A four-state model of the dipole moment μ_z of triplet HBCO, bounded by hand

HBCO is linear, in the order H–B–C–O along z. It has B–H = 1.18 Å, B–C = 1.41 Å and C–O = 1.17 Å. Take the Coulomb Hamiltonian Ĥ of 8 electrons (12 more are frozen) in 8 orbitals: 7σ² 1π⁴ 2π² of Hartree–Fock (ROHF) in cc-pVDZ, and the lowest 3 of the 5 virtual combinations closest to the STO-3G space. A is the dipole moment μ_z, Σqz over all charges q, about the centre of nuclear charge (in D).

Keep only the ROHF determinant Φ and the normalized parts 2π² → 3π² of ĤΦ, 2π → 3π of AΦ and 1π² → 2π 3π of ĤΦ. In that order, rounding defines a finite model. With rows separated by semicolons, the energy above Φ's, in 0.01 Eh, is
H = [0, 8, 0, 14; 8, 68, −5, 0; 0, −5, 41, 8; 14, 0, 8, 138],
and A = −1.846 + 0.1B, with
B = [0, 0, 54, 0; 0, −23, 54, 0; 54, 54, −12, 0; 0, 0, 0, 133].
Enclose ⟨B⟩ in the lowest eigenvector ψ of H, whose eigenvalue is E₀. Bounds are rounded outwards.

The bounds on s² and 2sΔ, and the second proof's energy U, are rounded up before they are used. Widths and the percentage come from the printed numbers.

Without its first row and column, H has Gershgorin discs that start at 68 − 5 = 63, 41 − 5 − 8 = 28 and 138 − 8 = 130. By interlacing, its second eigenvalue is at least β = 28. The discs of B give −120 ≤ B ≤ 133. A trial vector with mean energy U and variance σ² is within an angle of ψ whose sine s obeys s² ≤ σ²/(σ² + (β − U)²). If B has mean b and variance Δ² in it, splitting ψ along and across it gives b − 2sΔ − s²(b + 120) ≤ ⟨B⟩ ≤ b + 2sΔ + s²(133 − b).

Φ itself has U = b = 0, σ² = 8² + 14² = 260 and Δ² = 54² = 2916. So s² ≤ 260/(260 + 28²) ≈ 0.250, 2sΔ ≤ 54.0, and ⟨B⟩ lies in [−84, 88].

First-order perturbation theory gives (1, −8/68, 0/41, −14/138), and 20 times that rounds to v = (20, −2, 0, −2). Then v·v = 408, Hv = (−44, 24, −6, 4) and Bv = (0, 46, 972, −266), so U = −936/408 ≈ −2.29412, σ² = 2564/408 − U² ≈ 1.0213, b = 440/408 ≈ 1.078 and Δ² = 1017656/408 − b² ≈ 2493. So s² ≤ 1.0213/(1.0213 + 30.294²) ≈ 0.00112, 2sΔ ≤ 3.35, and ⟨B⟩ lies in [−2.5, 4.6].

Correcting each entry but the first by its residual over H_ii − U gives (20, −2 − 19.4/70.3, 6/43.3, −2 + 0.6/140.3), and 5 times that rounds to v = (100, −11, 1, −10). Then v·v = 10222, Hv = (−228, 47, 16, 28) and Bv = (54, 307, 4794, −1330), so U = −23581/10222 ≈ −2.3068871, σ² = 55233/10222 − U² ≈ 0.081618, b = 20117/10222 ≈ 1.968 and Δ² = 24848501/10222 − b² ≈ 2427. So s² ≤ 0.081618/(0.081618 + 30.307²) ≈ 8.89×10⁻⁵, 2sΔ ≤ 0.930, and ⟨B⟩ lies in [1.0, 3.0].

A second proof needs no gap. If H + λB − L is positive, its mean in ψ gives λ⟨B⟩ ≥ L − E₀ ≥ L − U, with U = −2.3068 from the last v. Each L is just under the lowest eigenvalue of H + λB, found numerically, at the best of 12 round λ of each sign. For λ = 0.005 and L = −2.3023 that matrix is [2.3023, 8, 0.27, 14; 8, 70.1873, −4.73, 0; 0.27, −4.73, 43.2423, 8; 14, 0, 8, 140.9673]. Eliminating from the last row up, exactly but shown rounded, leaves [0.91191, 8, −0.52451; 8, 70.1873, −4.73; −0.52451, −4.73, 42.78829], then [0.90548, 7.94202; 7.94202, 69.66443], and finally 0.90548 − 7.94202²/69.66443 ≈ 6×10⁻⁵. All pivots are positive, so ⟨B⟩ ≥ (−2.3023 + 2.3068)/0.005 = 0.9.

For λ = −0.005 and L = −2.3175 that matrix is [2.3175, 8, −0.27, 14; 8, 70.4325, −5.27, 0; −0.27, −5.27, 43.3775, 8; 14, 0, 8, 139.6525]. Eliminating from the last row up, exactly but shown rounded, leaves [0.91402, 8, −1.07199; 8, 70.4325, −5.27; −1.07199, −5.27, 42.91922], then [0.88724, 7.86837; 7.86837, 69.7854], and finally 0.88724 − 7.86837²/69.7854 ≈ 7×10⁻⁵. All pivots are positive, so ⟨B⟩ ≤ (−2.3175 + 2.3068)/(−0.005) = 2.14.

The second proof's interval is 1.6 times narrower than the first proof's best. Together they put ⟨B⟩ in [1, 2.14], and this model's ⟨A⟩ in [−1.746, −1.632] D. Diagonalization (uncertified) gives E₀ = −2.3084, a second eigenvalue of 39.5 against β = 28, and ⟨B⟩ = 1.518, of whose size the width is 75%. With all ³A₂ states of these orbitals, ⟨A⟩ would be −1.13; the bounds cover neither the truncation nor the rounding.